Spin conditions in density-matrix bounds: the 1-chloroallyl radical (H₂CCHCHCl), (7e, 6o)

The model geometry is planar Cs, with these bond lengths in Å: C1–C2 1.38; C2–C3 1.39; C3–Cl 1.71; C1–H1 1.09; C1–H2 1.09; C2–H3 1.09; C3–H4 1.09. Angles: C3–C2–C1 124°, Cl–C3–C2 122°, H3–C2–C1 119°, H1–C1–C2 121°, H2–C1–C2 121°, H4–C3–C2 123°. Dihedrals: Cl–C3–C2–C1 180°, C3–C2–C1–H1 180°. H is the Coulomb Hamiltonian of 7 electrons in the 6 natural orbitals of a ²A″ CASSCF/def2-SVP solution, with 16 inner orbitals (15 a′, 1 a″) kept full. This finite model is defined by its integrals in double precision, and its lower bounds say nothing about the continuum.

Orbitals (Cs labels; main atomic weights):
1 (a″): Cl 3pπ
2 (a′): σ(C2–C3); C2 2p 37%, C3 2p 35%
3 (a″): π(C–C); C2 2p 50%, C3 2p 27%
4 (a″): nonbonding π; C1 2p 54%, C3 2p 42%
5 (a″): π*(C–C); C2 2p 50%, C3 2p 26%
6 (a′): σ*(C2–C3); C2 2p 28%, C3 2s 25%, C3 2p 23%

The determinant Φ with occupations |222100⟩ and unpaired spins up lies at −575.1286 hartree. E is H's lowest doublet eigenvalue, in millihartree (mEh) from there, and −E will be called the correlation energy. How much does each way of imposing the spin tighten the lower bound, and can the bounds order the doublet and the quartet of this H?

Energy bounds are rounded outwards (lower ones down, upper ones up). The gaps and percentages that follow come from the printed numbers.

⟨H⟩ is linear in the one- and two-electron density matrices (the moments), so its minimum under conditions that every state obeys is a lower bound, here certified in interval arithmetic. The minimizing moments are called the optimum. With annihilators a, occupations n = a†a and their total N, ⟨B†B⟩ ≥ 0 for any linear combination B of monomials aa (D), a†a† (Q) or a†a (G). For aaa (T1) or a†aa (T2), the three-electron terms cancel in ⟨B†B + BB†⟩ ≥ 0. T2′ is ⟨B†B + CC†⟩ ≥ 0, where C is of type a†aa and B adds single annihilators to it.

Full CI (108 ²A″ functions) gives a state Ψ with the leading weights |222100⟩ 0.922, |221110⟩ 0.048, |220120⟩ 0.017, |211111⟩ 0.0053, |202102⟩ 0.0039, |212011⟩ 0.0010 and occupations 1.999, 1.983, 1.911, 1.000, 0.089, 0.017. Ψ proves E ≤ −65.897 and is numerically exact, so a lower bound's gap to that is its own slack. The lowest quartet (⁴A″, led by |221110⟩ 0.980, |122110⟩ 0.0094) is at most 180.914 and the lowest sextet (⁶A″, led by |211111⟩ 0.994, |112111⟩ 0.0048) is at most 1051.6.

With only ⟨X(N − 7)⟩ = 0, for X = 1 or a†a, every spin is admitted. ⟨X(S_z − 1/2)⟩ = 0 admits every S ≥ 1/2. ⟨S²⟩ = 3/4 can also be put on spin-averaged moments. One can also fix ⟨S²⟩ together with any S_z of the doublet. In the top component, S_z = 1/2, which is Ψ's and has 4 ↑ and 3 ↓ electrons, ⟨S₋S₊⟩ = 3/4 − 1/2×3/2 = 0, so ⟨XS₊⟩ = 0 as well.

Lower bounds on E, with gaps over the correlation energy:
imposed | moments | DQG | DQG+T1 | DQG+T1+T2′ | seconds | ⟨S²⟩ at DQG
no spin | 204 | −76.93 (17%) | −67.335 (2.2%) | −66.088 (0.29%) | 0.2/0.4/1.3 | 0.59
S², averaged | 204 | −73.81 (12%) | −66.928 (1.6%) | −66.084 (0.28%) | 0.2/0.3/1.1 | 0.75
S_z = 1/2 alone | 500 | −68.49 (3.9%) | −66.297 (0.61%) | −65.962 (0.099%) | 0.5/0.9/5.1 | 0.75
S², S_z = 1/2, S₊ | 500 | −68.42 (3.8%) | −66.294 (0.60%) | −65.960 (0.096%) | 0.5/1.0/5.0 | 0.75

The top component closes 68% of the averaged DQG gap.

Even in the top component, the DQG optimum violates T1, for example on orbitals 2 [σ(C2–C3)], 3 [π(C–C)] and 6 [σ*(C2–C3)]. Take B₁ = a₆↑a₃↓a₂↓ and B₂ = a₆↓a₃↑a₂↓ (braces are anticommutators).
rounded mean of | Ψ | DQG
{B₁†, B₁} = n₂↓n₃↓n₆↑ + (1−n₂↓)(1−n₃↓)(1−n₆↑) = 1 − n₂↓ − n₃↓ − n₆↑ + n₂↓n₃↓ + n₂↓n₆↑ + n₃↓n₆↑ | 0.0018 | 0.0011
{B₂†, B₂} = n₂↓n₃↑n₆↓ + (1−n₂↓)(1−n₃↑)(1−n₆↓) | 0.0009 | 0.0001
{B₁†, B₂} = [n₂↓ + (1−n₂↓)]a†₃↓a†₆↑a₆↓a₃↑ = a†₃↓a†₆↑a₆↓a₃↑ | 0.0010 | 0.0015
In the last column the cross term's size exceeds the Cauchy–Schwarz limit √(0.0011×0.0001) = 0.0003. For B = B₁ − B₂, ⟨B†B + BB†⟩ = 0.0011 + 0.0001 − 2×0.0015 = −0.0018, against 0.0007 in Ψ. Alone, this 2×2 block gives E ≥ −68.39, closing 1.2% of the gap.

There too, the DQG optimum violates T2, for example on orbitals 2 [σ(C2–C3)], 3 [π(C–C)], 5 [π*(C–C)] and 6 [σ*(C2–C3)]. Take B₁ = a†₅↓a₆↑a₃↑ and B₂ = a†₆↓a₆↑a₂↑.
rounded mean of | Ψ | DQG
{B₁†, B₁} = n₃↑(1−n₅↓)n₆↑ + (1−n₃↑)n₅↓(1−n₆↑) = n₅↓ − n₃↑n₅↓ + n₃↑n₆↑ − n₅↓n₆↑ | 0.0222 | 0.0228
{B₂†, B₂} = n₂↑n₆↑(1−n₆↓) + (1−n₂↑)(1−n₆↑)n₆↓ | 0.0014 | 0.0002
{B₁†, B₂} = −[n₆↑ + (1−n₆↑)]a†₃↑a†₆↓a₅↓a₂↑ = −a†₃↑a†₆↓a₅↓a₂↑ | −0.0039 | −0.0054
In the last column the cross term's size exceeds the Cauchy–Schwarz limit √(0.0228×0.0002) = 0.0021. For B = B₁ + 3B₂, ⟨B†B + BB†⟩ = 0.0228 + 9×0.0002 − 6×0.0054 = −0.0078, against 0.0114 in Ψ. Alone, this 2×2 block gives E ≥ −68.36, closing 2.4% of the gap.

With averaged moments, the DQG optimum violates T1, for example on orbitals 2 [σ(C2–C3)], 4 [nonbonding π] and 6 [σ*(C2–C3)]. For B = a₆↑a₄↓a₂↑, {B†, B} = n₂↑n₄↓n₆↑ + (1−n₂↑)(1−n₄↓)(1−n₆↑) = 1 − n₂↑ − n₄↓ − n₆↑ + n₂↑n₄↓ + n₂↑n₆↑ + n₄↓n₆↑ has the mean 0.0011 in the averaged Ψ, but −0.0018 in that optimum.

The quartet is bounded with averaged moments and ⟨S²⟩ = 15/4. With the top component's bounds and the two trial energies, that encloses its height above the doublet.
conditions | quartet ≥ | at least | at most
DQG | 174.67 | 174.67 − (−65.897) = 240.567 | 180.914 − (−68.42) = 249.334
DQG+T1 | 180.335 | 180.335 − (−65.897) = 246.232 | 180.914 − (−66.294) = 247.208
DQG+T1+T2′ | 180.765 | 180.765 − (−65.897) = 246.662 | 180.914 − (−65.960) = 246.874
DQG proves that the doublet is the lower of the two in these orbitals, and the last rung pins the splitting to a width of 0.212, or 0.086% of the trial energies' difference.